Replacing the long-range repulsion in a C₁₂H₁₂ hydrocarbon with one square by a short-range lower bound

The molecule is C₁₂H₁₂, with the SMILES C=CC=C1C=C(C(=C)C=C)C1=C. Its 12 carbons, numbered in that order, have one π orbital each, and the 12 bonds are 1–2–…–8, 9–10, 11–12, 4–11, 6–11 and 7–9. The Hamiltonian is H = −Σ tᵢⱼhᵢⱼ + U Σ nᵢ↑nᵢ↓ + Σ Vᵢⱼ(nᵢ − 1)(nⱼ − 1), where hᵢⱼ = Σσ (c†ᵢσ cⱼσ + h.c.) hops along a bond. The hopping tᵢⱼ is 2.2 eV on 2–3, 4–5, 4–11, 6–7, 6–11 and 7–9, and 2.6 eV on the other bonds, with U = 11.26 eV. The geometry is idealized as flat, with bonds of 1.4 Å, regular rings, radial bonds from the rings and 120° angles in the chains; 1–2–3–4, 2–3–4–11, 5–6–7–8 and 6–7–9–10 are trans. The last sum has each pair of atoms once. At r Å apart, Vᵢⱼ is Ohno's form U/√(1 + (Ur/14.4)²) rounded to 0.01 eV, which at the shortest distances gives 7.59 eV at 1.40 Å, 6.11 eV at 1.98 Å and 5.25 eV at 2.425 Å.

E₀ is the lowest energy of this finite Pariser–Parr–Pople model with 12 π electrons. How much of the repulsion can a short-range model keep, while staying below it as an operator?

Bounds are rounded outwards (lower ones down, upper ones up), and the uniform repulsion W is rounded down. Errors come from the printed numbers.

Up to one-body terms the repulsion is ½Σᵢⱼ Vᵢⱼnᵢnⱼ, with Vᵢᵢ = U. Some of its rows are:
atom 1: 11.26, 7.59, 5.25, 3.67, 3.08, 2.50, 2.03, 1.79, 1.87, 1.59, 2.79, 2.44
atom 2: 7.59, 11.26, 7.59, 5.25, 4.30, 3.24, 2.50, 2.13, 2.28, 1.87, 3.60, 2.93
atom 3: 5.25, 7.59, 11.26, 7.59, 4.99, 3.98, 2.91, 2.50, 2.50, 2.03, 4.99, 3.98
atom 4: 3.67, 5.25, 7.59, 11.26, 7.59, 6.11, 3.98, 3.24, 3.24, 2.50, 7.59, 4.99
atom 5: 3.08, 4.30, 4.99, 7.59, 11.26, 7.59, 4.99, 3.60, 4.30, 3.08, 6.11, 3.98
atom 6: 2.50, 3.24, 3.98, 6.11, 7.59, 11.26, 7.59, 5.25, 5.25, 3.67, 7.59, 4.99

Put xᵢ = nᵢ − 1, so that Σxᵢ = 0; all eigenvalues below are on such neutral vectors. If V − W is positive semidefinite on them, dropping ½x·(V − W)x can only lower the energy. This is Onsager's argument, and it leaves the repulsion W and a one-body potential. The simpler model's ground state, tried in the full H, also gives an upper bound. A uniform on-site W can be as large as V's least eigenvalue, 1.633 eV, whose charge pattern is (0.02, −0.09, 0.20, −0.42, 0.33, −0.49, 0.37, −0.11, −0.17, 0.06, 0.47, −0.16). With W = 1.63 eV, the dropped term's mean in H's numerical ground state is spread over V's eigenvectors as follows.

eigenvalue v | ⟨x²⟩ along it | ½(v − 1.63)⟨x²⟩
1.633 | 0.6780 | 0.001
2.103 | 0.6579 | 0.156
2.655 | 0.5829 | 0.299
3.323 | 0.5612 | 0.475
3.603 | 0.5717 | 0.564
4.433 | 0.5327 | 0.747
6.082 | 0.2340 | 0.521
7.696 | 0.1349 | 0.409
8.951 | 0.2015 | 0.738
14.423 | 0.0747 | 0.478
21.021 | 0.0379 | 0.367

A small semidefinite program then chooses, for each of three ranges, a W that is positive semidefinite on neutral vectors and makes that mean nearly least, and V − W ⪰ 0 is checked exactly after rounding. The longest-ranged W is not shown. The table has each entry where some W isn't 0.

atom or pair | V | W on-site | W up to one bond
1 | 11.26 | 6.18 | 5.73
2 | 11.26 | 0.12 | 3.50
3 | 11.26 | 3.60 | 4.07
4 | 11.26 | 0.26 | 3.65
5 | 11.26 | 3.01 | 4.37
6 | 11.26 | 1.63 | 2.19
7 | 11.26 | 0.33 | 4.45
8 | 11.26 | 4.64 | 5.43
9 | 11.26 | 1.94 | 4.80
10 | 11.26 | 3.70 | 5.31
11 | 11.26 | 0.86 | 3.79
12 | 11.26 | 4.31 | 5.96
1–2 | 7.59 | 0 | 1.25
2–3 | 7.59 | 0 | 0.71
3–4 | 7.59 | 0 | 1.09
4–5 | 7.59 | 0 | 1.17
4–11 | 7.59 | 0 | 0.87
5–6 | 7.59 | 0 | 0.27
6–7 | 7.59 | 0 | 1.04
6–11 | 7.59 | 0 | 0.57
7–8 | 7.59 | 0 | 1.64
7–9 | 7.59 | 0 | 1.52
9–10 | 7.59 | 0 | 1.67
11–12 | 7.59 | 0 | 1.76

Each interacting model's energy is certified by Barta's inequality in Lieb's cone of spin-reflection-positive states, in about 13 s. The best determinant found, which breaks spin symmetry with |n↑ − n↓| up to 0.23, gives −24.066 eV, which is 1.968 eV above the last row's upper bound. Errors are measured from that bound, as shares of this correlation energy.

W | largest eigenvalue of V − W | dropped term's mean in H's state | Σ⟨nᵢ↑nᵢ↓⟩ in the simpler model | E₀ ≥ | E₀ ≤ | lower bound's error
none (Hartree) | 21.02 | 8.232 | 3.00 | −36.249 | −23.742 | 519%
uniform on-site | 19.39 | 4.755 | 2.64 | −31.651 | −24.927 | 285%
on-site | 18.65 | 3.015 | 2.40 | −29.578 | −25.323 | 180%
up to one bond | 14.42 | 1.441 | 2.29 | −27.645 | −25.818 | 82%
up to two bonds | 10.59 | 0.725 | 2.20 | −26.804 | −25.983 | 39%
all of V | 0.00 | 0.000 | 2.13 | −26.035 | −26.034 | –

Cutting V off in the fluctuations x, while keeping the one-body potential, isn't safe. Taking U alone or U and the bonds' Vᵢⱼ as W leaves least eigenvalues of −9.63 and −10.68 eV in V − W, and gives energies of about −15.141 and −35.332 eV, the first of which is above E₀.